Weighted clusters for the spin-1 bilinear-biquadratic model on the J₁–J₂ square lattice, J = (1, 0.2), b = −0.5

Spins 1 sit on the infinite J₁–J₂ square lattice. Its 2D cell has one site (A), and A(1,0) is A shifted by (1,0) cells. Each cell's four bonds form two symmetry classes:
class 1, J₁ = 1: A–A(1,0), A–A(0,1) (first neighbours, making a connected net)
class 2, J₂ = 0.2: A–A(1,1), A–A(1,−1) (second neighbours, making separate nets)
H = Σ J [Sᵢ·Sⱼ + b (Sᵢ·Sⱼ)²] counts each bond once, with b = −0.5 and ħ = 1. Bound the ground-state energy per site, e.

Bounds are rounded outwards (lower ones down, upper ones up). Gaps and percentages come from the printed numbers.

Let c₁, c₂ be the means of ⟨S·S⟩ over each class and q₁, q₂ those of ⟨(S·S)²⟩ over each class. Then e = 2c₁ + 0.4 c₂ − q₁ − 0.2 q₂. One bond has S·S = −2, −1, 1 at total spin 0, 1, 2, with levels −4, −1.5, 0.5 in class 1; −0.8, −0.3, 0.1 in class 2. Term by term, e ≥ −2 × 4 − 2 × 0.8 = −9.6000.

Any state bounds e from above. These repeat a unit along the given cell vectors, perhaps with commuting or disjoint gates on top, so that interval arithmetic can evaluate them on the infinite lattice.
optimized unit | repeated by | e ≤
two unentangled spins | (1,1) (1,−1) | −3.8 + 10⁻⁶
two 9-site clusters | (3,3) (3,−3) | −4.2052
one 10-site cluster joined by three 3-site gates | (3,−1) (1,3) | −4.3307

For Anderson's cluster bound, spread one cell's total couplings, 2 for c₁, 0.4 for c₂, −1 for q₁ and −0.2 for q₂, over the matching terms in a cluster, to make an operator W. Averaged over its symmetry copies, ⟨W⟩ = e in the ground state, so e ≥ λ for its lowest eigenvalue λ. The weights can be tuned, and other terms added with weights that cancel over equivalent places, since neither changes that average. These are six of 38 clusters tried with tuned weights, each the best trade-off of bound and simplicity in its size range, except V, picked as a weaker contrast:
I, A with three of its eight neighbours: A, A(−1,0), A(0,1), A(0,−1)
II, A with four of its eight neighbours: A, A(1,0), A(−1,0), A(0,1), A(0,−1)
III, a triangle with four of its twelve neighbours: A, A(1,0), A(0,−1), A(−1,0), A(0,1), A(2,−1), A(1,−2)
IV, a class-2 bond with six of its twelve neighbours: A, A(1,1), A(1,0), A(0,1), A(−1,0), A(0,−1), A(2,1), A(1,2)
V, a class-2 square with four of its 17 neighbours: A, A(1,1), A(2,0), A(1,−1), A(−1,0), A(3,0), A(1,2), A(1,−2)
VI, a class-2 bond with eight of its twelve neighbours: A, A(1,1), A(1,0), A(0,1), A(−1,−1), A(2,2), A(−1,0), A(0,−1), A(2,1), A(1,2)

The table has certified lower bounds on e, with the number of free weights in brackets. The gap is from a row's best bound to the best trial state's energy, relative to 2.7307, that state's depth below the infinite-temperature energy −1.6.
cluster | sites | bonds by class | equal weights | tuned weights | added pair terms | added four-site terms | gap | seconds
I | 4 | 3+2 | −4.9728 | −4.9713 (2) | none free | none free | 23% | <0.1
II | 5 | 4+4 | −4.6558 | none free | none free | none free | 12% | <0.1
III | 7 | 4+7 | −5.0515 | −4.6313 (10) | −4.5998 (12) | −4.5944 (27) | 9.7% | 2
IV | 8 | 8+8 | −4.6334 | −4.5534 (8) | none free | −4.5527 (13) | 8.1% | 1
V | 8 | 4+4 | −8.3032 | none free | none free | none free | 145% | <0.1
VI | 10 | 12+10 | −4.9008 | −4.5477 (12) | −4.5269 (16) | not run | 7.2% | 19
On VI, tuned weights close 62% of the gap from −4.9008 and added pair terms 3.6%. The 7 sites of III beat the 8 of V by 3.7088.

Number the sites of IV from 1 to 8. Each row's terms share its weight evenly.
for | terms | equal weight | mean in a ground state of that W | tuned weight
c₁ | 1–3, 1–4, 2–3, 2–4 | 1 | −1.154 | 0.938
c₁ | 1–5, 1–6, 2–7, 2–8 | 1 | −1.252 | 1.062
c₂ | 1–2 | 0.05 | 0.724 | −0.409
c₂ | 3–4 | 0.05 | 0.969 | 0.406
c₂ | 3–6, 3–7, 4–5, 4–8 | 0.2 | 0.928 | 0.012
c₂ | 5–6, 7–8 | 0.1 | 0.974 | 0.391
q₁ | 1–3, 1–4, 2–3, 2–4 | −0.5 | 2.319 | −0.532
q₁ | 1–5, 1–6, 2–7, 2–8 | −0.5 | 2.458 | −0.468
q₂ | 1–2 | −0.025 | 1.074 | −0.17
q₂ | 3–4 | −0.025 | 1.031 | 0.105
q₂ | 3–6, 3–7, 4–5, 4–8 | −0.1 | 1.027 | −0.185
q₂ | 5–6, 7–8 | −0.05 | 1.026 | 0.05
Equal weights let c₁ be −1.252 on 1–5 but −1.154 on the equivalent 1–3. Tuning gives these two terms the weights 0.27 and 0.23, and both means become −1.173 in a mixture of the tuned W's lowest states. For total Sᶻ = 0, 1, 2, 3, 4, W's lowest levels are −4.5536, −4.5536, −4.5536, −4.5533, −4.5533, and no other sector goes below the least of them. With these rounded weights, interval Cholesky factorization proves W ≥ −4.5537, so e ≥ −4.5537. The table's −4.5534 comes from a separate certificate, with the weights tuned to seven decimals.

The best lower bound is the table's entry for VI with added pair terms, whose certificate isn't printed. So −4.5269 ≤ e ≤ −4.3307, which is 0.5307 to 0.7269 below the unentangled state's −3.8. Diagonalizing 12 sites with periods (4,0) (1,3) gives an uncertified −4.5456, which the lower bound rules out for the infinite lattice.
uncertified mean | optimum of cluster VI | best trial state | difference × coefficient in e
c₁ | −1.1662 | −1.1137 | 0.1050
c₂ | 0.8585 | 0.8390 | −0.0078
q₁ | 2.3282 | 2.2321 | 0.0961
q₂ | 1.0483 | 1.0341 | 0.0028
The last column adds up to 0.1961, which differs from cluster VI's gap of 0.1962 owing to rounding.

Retuning cluster IV, without added terms, at other values of b gives these bounds, beside its uncertified means:
b | e ≥ | c₁ | c₂ | q₁ | q₂
−1.1 | −7.6657 | −1.08 | 0.72 | 2.40 | 1.17
−0.9 | −6.6173 | −1.11 | 0.77 | 2.38 | 1.12
−0.7 | −5.5794 | −1.15 | 0.81 | 2.36 | 1.08
−0.3 | −3.5411 | −1.19 | 0.88 | 2.31 | 1.02
−0.1 | −2.5460 | −1.20 | 0.89 | 2.26 | 1.01
0.3 | −0.6523 | −1.13 | 0.71 | 2.00 | 1.05
Used as a trial state at another b, the original ground state has energy e + (2q₁ + 0.4 q₂)(b + 0.5), which can't be below that row's bound. Since e ≤ −4.3307, b = 0.3 gives 2q₁ + 0.4 q₂ ≥ (−0.6523 + 4.3307)/0.8 ≥ 4.598 and b = −1.1 gives 2q₁ + 0.4 q₂ ≤ (−7.6657 + 4.3307)/(−0.6) ≤ 5.559.